Sums of squares for a spin-½ chain with XIZ, ZIX, XX and Z terms

Each site n ∈ ℤ has a spin ½, with Pauli matrices Xₙ, Yₙ, Zₙ, and

H = Σₙ [−XₙZₙ₊₂ − ZₙXₙ₊₂ + 1.5 XₙXₙ₊₁ + 0.75 Zₙ].

Bound the ground-state energy per site, e, by writing H as a constant plus squares.

Bounds are rounded outwards (lower ones down, upper ones up), but values after ≈ are rounded to the nearest. Gaps come from the printed numbers.

Term by term, e ≥ −4.25. Anticommuting terms do better: (−X₁Z₃ + 0.75Z₁)² = 1.5625 and (−Z₁X₃ + 1.5X₁X₂)² = 3.25, so e ≥ −1.25 − √3.25 ≥ −3.053.

A square A†A has a nonnegative mean, and a Pauli string's lies in [−1, 1]. Write ≃ for equality once summed over translates.
A = 8 + X₃ + 3Z₃ + 6X₃X₄ − 4X₁Z₃ has A†A = 126 − 24X₁ + 16X₃ + 48Z₃ + 12X₄ + 96X₃X₄ − 64X₁Z₃ ≃ 126 + 4X₁ + 48Z₁ + 96X₁X₂ − 64X₁Z₃.
The summand of H is then ≃ 0.015625 A†A − 1.96875 − 0.0625 X₁ − Z₁X₃, so e ≥ −1.96875 − 0.0625 − 1 = −3.03125.

A better choice:
B = 8 + X₃ + 2Z₃ + 3X₂X₃ + 4X₃X₄ − 2X₁Z₃ − 3Z₃X₅ has B†B = 107 − 8X₁ + 6X₂ + 16X₃ + 32Z₃ + 8X₄ − 12X₅ + 48X₂X₃ + 64X₃X₄ − 32X₁Z₃ + 24X₂X₄ − 48Z₃X₅ + 12X₁X₅ ≃ 107 + 10X₁ + 32Z₁ + 112X₁X₂ + 24X₁X₃ − 32X₁Z₃ − 48Z₁X₃ + 12X₁X₅.
C = 2 − iY₁ − X₃ + 2iY₃ + Z₃ − 4X₁Z₃ + 2Y₁Y₃ − 2X₃Z₅ + Z₃X₅ has C†C = 36 − 8X₁ + 8Z₃ + 2X₅ + 4Z₅ − 16X₁X₃ − 16X₁Z₃ + 4Y₁Y₃ − 16Z₁X₃ − 8Z₁Z₃ + 4X₃X₅ − 8X₃Z₅ − 4Y₃Y₅ + 4Z₃X₅ + 8Z₃Z₅ − 8X₁X₅ ≃ 36 − 6X₁ + 12Z₁ − 12X₁X₃ − 24X₁Z₃ − 12Z₁X₃ − 8X₁X₅.
The summand of H is then ≃ (3/224) B†B + (1/42) C†C − 513/224 + (1/112) X₁ + (1/28) Z₁ − (1/28) X₁X₃ − (1/14) Z₁X₃ + (5/168) X₁X₅, so e ≥ −1661/672 ≈ −2.4717, after subtracting the sizes of the leftover strings.

A better choice:
D = 9 − 3iY₁ − 2X₃ + 6iY₃ + 3Z₃ + 2X₃X₄ − 12X₁Z₃ + 4Y₁Y₃ − 5X₃Z₅ + 2Z₃X₅ has D†D = 332 − 72X₁ + 78Z₃ − 8X₄ + 12X₅ + 20Z₅ + 36X₃X₄ − 24Z₃X₄ − 20X₄Z₅ − 144X₁X₃ − 216X₁Z₃ + 36Y₁Y₃ − 96Z₁X₃ − 72Z₁Z₃ + 24X₃X₅ − 90X₃Z₅ − 20Y₃Y₅ + 36Z₃X₅ + 60Z₃Z₅ − 48X₁X₅ ≃ 332 − 68X₁ + 98Z₁ + 36X₁X₂ − 20X₁Z₂ − 24Z₁X₂ − 120X₁X₃ − 306X₁Z₃ + 16Y₁Y₃ − 60Z₁X₃ − 12Z₁Z₃ − 48X₁X₅.
E = 12 − 2iY₂ + 2X₃ − iY₃ + 3Z₃ + 6X₂X₃ + 5X₃X₄ − 2X₁Z₃ − 2Y₁Y₃ − 4Z₃X₅ has E†E = 247 − 12X₁ + 24X₂ + 42X₃ + 76Z₃ + 20X₄ − 24X₅ + 144X₂X₃ + 12X₂Z₃ + 4Y₂Y₃ + 24Z₂X₃ + 120X₃X₄ + 10Z₃X₄ + 4X₁X₃ − 48X₁Z₃ − 48Y₁Y₃ + 8Z₁X₃ + 60X₂X₄ + 8X₃X₅ − 96Z₃X₅ + 16X₁X₅ ≃ 247 + 50X₁ + 76Z₁ + 264X₁X₂ + 12X₁Z₂ + 4Y₁Y₂ + 34Z₁X₂ + 72X₁X₃ − 48X₁Z₃ − 48Y₁Y₃ − 88Z₁X₃ + 16X₁X₅.
F = 9 + 3iY₁ − iY₂ − X₃ + 3Z₃ + 4X₂X₃ − 2X₁Z₃ + 3Y₁Y₃ − 7Z₁X₃ − 3Z₃X₅ has F†F = 188 − 12X₁ + 14Z₁ − 8X₂ − 18X₃ + 54Z₃ − 18X₅ − 6Y₁Y₂ − 56Z₁X₂ + 72X₂X₃ + 8Z₂X₃ − 42X₁X₃ − 78X₁Z₃ + 82Y₁Y₃ − 138Z₁X₃ + 12Z₁Z₃ − 54Z₃X₅ + 12X₁X₅ ≃ 188 − 56X₁ + 68Z₁ + 72X₁X₂ − 6Y₁Y₂ − 48Z₁X₂ − 42X₁X₃ − 78X₁Z₃ + 82Y₁Y₃ − 192Z₁X₃ + 12Z₁Z₃ + 12X₁X₅.
The summand of H is then ≃ 0.0019 D†D + 0.00476 E†E + 0.00242 F†F − 2.26148 + 0.02672 X₁ + 0.03748 Z₁ + 0.00072 X₁X₂ − 0.01912 X₁Z₂ − 0.00452 Y₁Y₂ − 0.00008 Z₁X₂ − 0.01308 X₁X₃ − 0.00136 X₁Z₃ − 0.00036 Y₁Y₃ − 0.00248 Z₁X₃ − 0.00624 Z₁Z₃ − 0.014 X₁X₅, so e ≥ −2.38764, after subtracting the sizes of the leftover strings.

Matrix-product states of bond dimension χ give e ≤ −2.070 (χ = 2) and −2.097 (χ = 4 to 32). From its unrounded means, the best has ⟨D†D⟩ = 23, ⟨E†E⟩ = 22.57 and ⟨F†F⟩ = 13. With their weights these contribute 0.044 + 0.107 + 0.031 = 0.182 to its excess of about 0.291 over −2.38764, and the leftover strings the rest. The best product state found has −2.0367, which puts the correlation energy at about 0.0603. Gaps to −2.097 below are fractions of that.

A semidefinite program finds the best squares built from all strings, of limited length, in a window of sites, with leftover terms of H bounded by their size:

most factors | most sites spanned | window | strings | e ≥ | gap | time
1 | 1 | 4 | 13 | −2.975 | 15× | 0.02 s
1 | 1 | 12 | 37 | −2.975 | 15× | 0.04 s
2 | 2 | 4 | 40 | −2.352 | 423% | 0.04 s
2 | 2 | 10 | 112 | −2.312 | 357% | 0.4 s
2 | 3 | 6 | 100 | −2.128 | 51% | 0.3 s
3 | 3 | 4 | 112 | −2.342 | 406% | 0.2 s
3 | 3 | 6 | 208 | −2.112 | 25% | 3 s
2 | 3 | 10 | 184 | −2.116 | 32% | 3 s

So −2.112 ≤ e ≤ −2.097. The lower bound comes from the row (3, 3, 6), by a separate certificate that is not printed. The row (2, 3, 6) falls from −2.128 to −2.134 when the squares may not use Xₙ anywhere, −2.134 without Zₙ, −2.133 without XₙXₙ₊₁, −2.132 without the identity, −2.131 without Yₙ, −2.131 without XₙXₙ₊₂, −2.130 without XₙZₙ₊₂ and −2.130 without ZₙXₙ₊₂. Other strings, which it uses no more than these, were not tested.

uncertified mean | best row's optimum | trial state
XₙZₙ₊₂ | 0.490 | 0.462
ZₙXₙ₊₂ | 0.490 | 0.462
XₙXₙ₊₁ | −0.709 | −0.740
Zₙ | −0.091 | −0.085
Xₙ | 0.034 | 0.041
XₙZₙ₊₁ | −0.371 | −0.380
YₙYₙ₊₁ | −0.053 | −0.052
ZₙXₙ₊₁ | −0.371 | −0.380
XₙXₙ₊₂ | 0.667 | 0.707